Three-spin clusters in a Heisenberg magnet on the infinite square-kagome lattice

Site i has spin sᵢ and spin vector Sᵢ (ħ = 1), for which its name also stands. Letters name the sites of a cell, subscripts give the cell's coordinates, and H is the sum of h over all translations. Enclose the ground-state energy per cell, e₀, for
  (a) h = 2a₀₀·b₀₀ + 2b₀₀·c₀₀ + 2c₀₀·d₀₀ + 2a₀₀·d₀₀ + a₀₀·f₀₀ + b₀₀·f₀₀ + c₁₀·f₀₀ + d₁₀·f₀₀ + b₀₀·g₀₀ + c₀₀·g₀₀ + a₀₁·g₀₀ + d₀₁·g₀₀, with all spins 1/2
  (b) h = 4a₀₀·b₀₀ + 4b₀₀·c₀₀ + 4c₀₀·d₀₀ + 4a₀₀·d₀₀ + a₀₀·f₀₀ + b₀₀·f₀₀ + c₁₀·f₀₀ + d₁₀·f₀₀ + b₀₀·g₀₀ + c₀₀·g₀₀ + a₀₁·g₀₀ + d₀₁·g₀₀, with all spins 1/2
  (c) h = 5a₀₀·b₀₀ + 5b₀₀·c₀₀ + 5c₀₀·d₀₀ + 5a₀₀·d₀₀ + a₀₀·f₀₀ + b₀₀·f₀₀ + c₁₀·f₀₀ + d₁₀·f₀₀ + b₀₀·g₀₀ + c₀₀·g₀₀ + a₀₁·g₀₀ + d₀₁·g₀₀, with all spins 1/2
  (d) h = 3a₀₀·b₀₀ + 3b₀₀·c₀₀ + 3c₀₀·d₀₀ + 3a₀₀·d₀₀ + a₀₀·f₀₀ + b₀₀·f₀₀ + c₁₀·f₀₀ + d₁₀·f₀₀ + b₀₀·g₀₀ + c₀₀·g₀₀ + a₀₁·g₀₀ + d₀₁·g₀₀, with all spins 1/2

(a) Giving each term its own lowest eigenvalue, e₀ ≥ −12. On the doublets of three spins ½, the swaps 2Sᵢ·Sⱼ + ½ act as reflections in mirrors 60° apart. So a cluster with couplings u, v, w has the levels −(u + v + w)/4 ± R/2, with R² = u² + v² + w² − uv − uw − vw, and a quartet at (u + v + w)/4. Translates of a term count as the same term. Split h into these parts:
  a₀₀·b₀₀ + b₀₀·c₀₀ has R² = 1 + 1 − 1 = 1, minimum −1
  a₀₀·b₀₀ + a₀₀·f₀₀ + b₀₀·f₀₀ has R² = 1 + 1 + 1 − 1 − 1 − 1 = 0, minimum −3/4
  a₀₀·d₀₀ + c₀₀·d₀₀ has R² = 1, minimum −1
  b₀₀·c₀₀ + b₀₀·g₀₀ + c₀₀·g₀₀ has R² = 0, minimum −3/4
  f₀₀·c₁₀ + f₀₀·d₁₀ + c₁₀·d₁₀ has R² = 0, minimum −3/4
  g₀₀·a₀₁ + g₀₀·d₀₁ + a₀₁·d₀₁ has R² = 0, minimum −3/4
The shared terms add up: 1 + 1 = 2 for a₀₀·b₀₀, b₀₀·c₀₀, a₀₀·d₀₀, c₀₀·d₀₀. So e₀ ≥ −5.

For an upper bound, take the state, repeated in every cell, with
  b₀₀ + d₀₀ (spin 1) and a₀₀ + c₀₀ (spin 1) coupled to spin 0, with scalar product −2
  f₀₀ᶻ = g₀₀ᶻ = 1/2
In a group of sites at its largest spin p, Sᵢ acts as sᵢ/p times the group's spin, and an inner bond gives sᵢsⱼ. A bond between separate factors of the state gives ⟨Sᵢᶻ⟩⟨Sⱼᶻ⟩. This gives ⟨h⟩ = 2·(−1/2) + 2·(−1/2) + 2·(−1/2) + 2·(−1/2) = −4.

Hence −5 ≤ e₀ ≤ −4, a gap of 25% of the trial energy's depth below the spectrum's mean (at 0).

(b) Term by term, e₀ ≥ −18. Split h into these parts:
  3a₀₀·b₀₀ + 3b₀₀·c₀₀ has R² = 9 + 9 − 9 = 9, minimum −3
  a₀₀·b₀₀ + a₀₀·f₀₀ + b₀₀·f₀₀ has R² = 0, minimum −3/4
  3a₀₀·d₀₀ + 3c₀₀·d₀₀ has R² = 9, minimum −3
  b₀₀·c₀₀ + b₀₀·g₀₀ + c₀₀·g₀₀ has R² = 0, minimum −3/4
  f₀₀·c₁₀ + f₀₀·d₁₀ + c₁₀·d₁₀ has R² = 0, minimum −3/4
  g₀₀·a₀₁ + g₀₀·d₀₁ + a₀₁·d₀₁ has R² = 0, minimum −3/4
Here 3 + 1 = 4 for a₀₀·b₀₀, b₀₀·c₀₀, a₀₀·d₀₀, c₀₀·d₀₀. So e₀ ≥ −9.

For an upper bound, take the state, repeated in every cell, with
  b₀₀ + d₀₀ (spin 1) and a₀₀ + c₀₀ (spin 1) coupled to spin 0, with scalar product −2
  f₀₀ᶻ = g₀₀ᶻ = 1/2
This gives ⟨h⟩ = 4·(−1/2) + 4·(−1/2) + 4·(−1/2) + 4·(−1/2) = −8.

Hence −9 ≤ e₀ ≤ −8, a gap of 13% of the trial energy's depth below the spectrum's mean (at 0).

(c) Term by term, e₀ ≥ −21. Split h into these parts:
  4a₀₀·b₀₀ + 4b₀₀·c₀₀ has R² = 16 + 16 − 16 = 16, minimum −4
  a₀₀·b₀₀ + a₀₀·f₀₀ + b₀₀·f₀₀ has R² = 0, minimum −3/4
  4a₀₀·d₀₀ + 4c₀₀·d₀₀ has R² = 16, minimum −4
  b₀₀·c₀₀ + b₀₀·g₀₀ + c₀₀·g₀₀ has R² = 0, minimum −3/4
  f₀₀·c₁₀ + f₀₀·d₁₀ + c₁₀·d₁₀ has R² = 0, minimum −3/4
  g₀₀·a₀₁ + g₀₀·d₀₁ + a₀₁·d₀₁ has R² = 0, minimum −3/4
Here 4 + 1 = 5 for a₀₀·b₀₀, b₀₀·c₀₀, a₀₀·d₀₀, c₀₀·d₀₀. So e₀ ≥ −11.

For an upper bound, take the state, repeated in every cell, with
  b₀₀ + d₀₀ (spin 1) and a₀₀ + c₀₀ (spin 1) coupled to spin 0, with scalar product −2
  f₀₀ᶻ = g₀₀ᶻ = 1/2
This gives ⟨h⟩ = 5·(−1/2) + 5·(−1/2) + 5·(−1/2) + 5·(−1/2) = −10.

Hence −11 ≤ e₀ ≤ −10, a gap of 10% of the trial energy's depth below the spectrum's mean (at 0).

(d) Term by term, e₀ ≥ −15. Split h into these parts:
  2a₀₀·b₀₀ + 2b₀₀·c₀₀ has R² = 4 + 4 − 4 = 4, minimum −2
  a₀₀·b₀₀ + a₀₀·f₀₀ + b₀₀·f₀₀ has R² = 0, minimum −3/4
  2a₀₀·d₀₀ + 2c₀₀·d₀₀ has R² = 4, minimum −2
  b₀₀·c₀₀ + b₀₀·g₀₀ + c₀₀·g₀₀ has R² = 0, minimum −3/4
  f₀₀·c₁₀ + f₀₀·d₁₀ + c₁₀·d₁₀ has R² = 0, minimum −3/4
  g₀₀·a₀₁ + g₀₀·d₀₁ + a₀₁·d₀₁ has R² = 0, minimum −3/4
Here 2 + 1 = 3 for a₀₀·b₀₀, b₀₀·c₀₀, a₀₀·d₀₀, c₀₀·d₀₀. So e₀ ≥ −7.

For an upper bound, take the state, repeated in every cell, with
  b₀₀ + d₀₀ (spin 1) and a₀₀ + c₀₀ (spin 1) coupled to spin 0, with scalar product −2
  f₀₀ᶻ = g₀₀ᶻ = 1/2
This gives ⟨h⟩ = 3·(−1/2) + 3·(−1/2) + 3·(−1/2) + 3·(−1/2) = −6.

Hence −7 ≤ e₀ ≤ −6, a gap of 17% of the trial energy's depth below the spectrum's mean (at 0).